A one-dimensional cluster A₂BC with contact forces

The real line holds two bosons A of mass 1, one particle B of mass 1 and a fixed centre C. H = Σpᵢ²/2mᵢ + Σgᵢⱼδ(xᵢ − xⱼ) over six pairs (ħ = 1), where g(AA) = 0, g(AB) = 2, g(AC) = −2 and g(BC) = −3. Is A₂BC stable, and where is the bottom E of its spectrum?

Decimal bounds, including those on the margin of stability, are rounded outwards (lower ones down, upper ones up). Percentages come from the printed bounds.

A pair of reduced mass μ has the cusp exp(−κ|x|), with κ = −μg: κ(AA) = 0 × 1/2 = 0, κ(AB) = −2 × 1/2 = −1, κ(AC) = 2 × 1 = 2 and κ(BC) = 3 × 1 = 3. So AC is bound at −½ × 2 × 2 = −2 and BC is bound at −½ × 3 × 3 = −9/2.

Share each particle's kinetic energy equally among its attractive pairs (one for A, one for B), which then have reduced masses μ(AC) = 1 and μ(BC) = 1. Dropping the AB repulsion leaves E ≥ −Σμg²/2 = −17/2 = −8.5000.

Barta: E is at least the least Hψ/ψ of any positive ψ. The product ψ of the six cusps cancels every δ, and decays in each gap at the rate a = Σκ of the pairs spanning it. With vᵢ = −∂ᵢ ln ψ/mᵢ, the six orderings up to reflection have
ordering | a | v | Hψ/ψ = −Σ½mv² | probability
AABC | 1, 2, 7 | −1, −1, −5, 0 | −1/2 − 1/2 − 25/2 = −27/2 | 1/16
AACB | 1, 2, 1 | −1, −1, 0, 1 | −1/2 − 1/2 − 1/2 = −3/2 | 7/16
ABAC | 1, 4, 7 | −1, −3, −3, 0 | −1/2 − 9/2 − 9/2 = −19/2 | 1/32
ABCA | 1, 4, 1 | −1, −3, 0, 1 | −1/2 − 9/2 − 1/2 = −11/2 | 7/32
ACAB | 1, 4, 1 | −1, 0, 3, 1 | −1/2 − 9/2 − 1/2 = −11/2 | 7/32
BAAC | 1, 4, 7 | −1, −3, −3, 0 | −1/2 − 9/2 − 9/2 = −19/2 | 1/32
The least value, in AABC, proves E ≥ −27/2 = −13.5000. The probabilities go as 1/Πa, and averaging gives E ≤ −9/2 = −4.5000.

The v need not be a gradient. Squaring ∂ᵢ + mᵢvᵢ proves E ≥ −max Σ½mv² whenever the separation speeds of two neighbours, before and after their exchange, add up to at least −2g: 0 for AA, −4 for AB, 4 for AC and 6 for BC. The centre C keeps v = 0. The optimum rounds to this, with v reversed and negated in mirror images.
ordering | v | Σ½mv²
AABC | −0.33, −0.33, −3.27, 0 | 5.45535
AACB | −1.32, −1.32, 0, 2.73 | 5.46885
ABAC | −0.05, −1.75, −2.81, 0 | 5.48055
ABCA | −0.7, −3, 0, 1.19 | 5.45305
ACAB | −1.66, 0, 2.68, 0.98 | 5.4492
BAAC | −0.04, −2.34, −2.34, 0 | 5.4764
In AACB, for instance, AA has 2 × 0 = 0, AC has 1.32 + 2.68 = 4 with ACAB and CB has 2.73 + 3.27 = 6 with AABC. Hence E ≥ −5.48055.

For an upper bound, let the rate in a gap depend freely on the two groups that it separates: a = 1 for A–ABC, 1.8 for B–A₂C, 6.2 for C–A₂B, 2.3 for A₂–BC and 4 for AB–AC.
ordering | probability | v | Σ½mv² | contacts Σga
AABC | 0.0919 | −1, −1.3, −3.9, 0 | 8.950 | 4.6 − 18.6 = −14
AACB | 0.3165 | −1, −1.3, 0, 1.8 | 2.965 | −4.6 − 5.4 = −10
ABAC | 0.0528 | −1, −3, −2.2, 0 | 7.420 | 2 + 8 − 12.4 = −2.4
ABCA | 0.3275 | −1, −3, 0, 1 | 5.500 | 2 − 12 − 2 = −12
ACAB | 0.1820 | −1, 0, 2.2, 1.8 | 4.540 | −2 − 8 + 3.6 = −6.4
BAAC | 0.0293 | −1.8, −2.2, −2.2, 0 | 6.460 | 3.6 − 12.4 = −8.8
The unrounded entries give E ≤ −4.9611, and sums of 3, 8 and 24 such functions, with identical particles told apart and then symmetrized, give −5.0478, −5.1122 and −5.1400 (1.5 s).

Against E ≤ −5.1400, relative gaps are 65% for shared kinetic energy, 163% for Barta and 6.2% for the unrounded v, whose bound is −5.4601 (20 ms). Dropping the AB repulsion lowers that to −8.500. Uncertified, the optimum's multipliers (and the trial state) give probability 0.254 (0.331) to ABCA, 0.255 (0.285) to AACB and 0.183 (0.164) to ACAB, the trial state's three likeliest orderings, while ⟨δ⟩ is 0.55 (0.53) for AA, 0.30 (0.50) for AB, 1.28 (1.20) for AC and 2.33 (2.49) for BC.

The same bound on the fragments gives thresholds of at least −4.9236 for A + ABC, −9/2 for A₂ + BC, −4 for B + A₂C, −2 for AB + AC and 0 for C + A₂B. So A₂BC is stable, by at least 0.2164, or about 4.2% of |E|.